Stark shift of singlet ClGeI at 5 kV/cm

Treat singlet ClGeI as a rigid rotor with principal axes a, b and c, ignoring nuclear spin. Its calculated dipole (B3LYP/def2-TZVPPD) is 0.42 D along the a axis and 1.83 D along the b axis. With no angular momentum about the field, a state is a function of the field's direction n = (x, y, z) in the frame (a, b, c). In GHz, with its rounded rotational constants, a coupling of 0.5034 per D·kV/cm and L = −i n×∇ on the unit sphere,

H = 5.77 L_x² + 1.02 L_y² + 0.867 L_z² − 1.06x − 4.61y.

Bound its lowest eigenvalue E, and how well 5 kV/cm orients the dipole. All claims are about this model, not about experiment.

Bounds, including derived ones and any figure marked "at least", are rounded outwards (lower ones down, upper ones up), and the field term's minimum is rounded down. Gaps and percentages come from the printed bounds.

The field term alone gives E ≥ −4.73030. To use the kinetic energy, take Barta's bound E ≥ min Hψ/ψ with ψ = exp(k·n). The linear part of this local energy is (1.887k_x − 1.06)x + (6.637k_y − 4.61)y, when k_z = 0, and the rest is −5.77(n×k)_x² − 1.02(n×k)_y² − 0.867(n×k)_z². Cancelling the linear part, with k ≈ (0.562, 0.695, 0), proves E ≥ −3.11. The better choice k = (0.3, 0.47, 0) has

Hψ/ψ ≈ −0.4939x − 1.4906y − 0.1915x² + 0.2445xy − 0.078y² − 1.3664z².

Add 1.367(x² + y² + z² − 1), which is zero, and complete the squares:

1.175(x + 0.104y − 0.2101)² + 1.276(y − 0.5639)² + 0.000607z² − 1.8246.

Done in exact fractions, this gives E ≥ −1.825.

From above, k = (0.4, 0.62, 0) has |⟨n⟩| = coth 2|k| − 1/(2|k|) = 0.432646, with |k| = 0.737835, and energy (0.432646/0.737835)(0.9435·0.4² + 3.3185·0.62² − 1.06·0.4 − 4.61·0.62). Hence E ≤ −1.088.

For a convergent ladder, keep the spherical harmonics up to J, and within the rest replace the field term by its minimum, about −4.73030. That lowers H and leaves only shell J + 1 coupled; higher shells lie above 0.867(J + 2)(J + 3) − 4.73030. At J = 0 the coupled levels solve E = −1.06²/[3(−2.843 − E)] − 4.61²/[3(1.907 − E)], the rest of shell 1 lies at 2.060, and the bound is the least of all these.

J | lower | Ritz (upper) | gap/|E| | time
0 | −3.1 | 0 | 279% | 30 ms
1 | −1.17 | −1.04 | 12% | 4 ms
2 | −1.1099 | −1.1077 | 0.20% | 6 ms
3 | −1.109232 | −1.109210 | 0.0020% | 7 ms
4 | −1.1092277 | −1.1092275 | 1.8×10⁻⁵% | 7 ms
5 | −1.1092277 | −1.1092276 | 9.0×10⁻⁶% | 9 ms

So the exponentials miss E by 65% from below and 1.9% from above, and the ladder passes them at J = 1 and J = 2. Second-order perturbation theory, −(1.06²/1.887 + 4.61²/6.637)/3 = −1.266, is too low by at least 0.15. Harmonic libration about the field, with quanta 2.864 and 7.234, gives half their sum less 4.73030, or 0.319, too high by at least 1.4. Taken alone, the dipole along a gives [−0.18534, −0.18533] and the dipole along b gives [−0.98081, −0.98080]; their sum is too low by at least 0.056.

E is concave in the field, and its slope against the relative field is −√(1.06² + 4.61²)⟨cos⟩, for the angle between dipole and field. At 4.95 and 5.05 kV/cm it is at least −1.08942 and −1.12917, against at most −1.10922 midway. So (−1.08942 + 1.10922)/0.01 ≤ √(1.06² + 4.61²)⟨cos⟩ ≤ (−1.10922 + 1.12917)/0.01, and for singlet ClGeI ⟨cos⟩ lies in [0.4185, 0.4218]. The last Ritz state has ⟨n⟩ = (0.235, 0.377, 0), uncertified, for a dipole along (0.224, 0.975, 0). The next eigenvalue of this H, 1.887 above E without a field, lies in [1.425612, 1.425613] by the last row's matrices, which is 2.53483 to 2.53485 above it.

Gaps and ratios use the printed bounds unless stated. Intermediate decimals and uncertified values are each rounded from full precision. The comparisons with E use the table's best bounds, which are tighter than the worked exponentials'.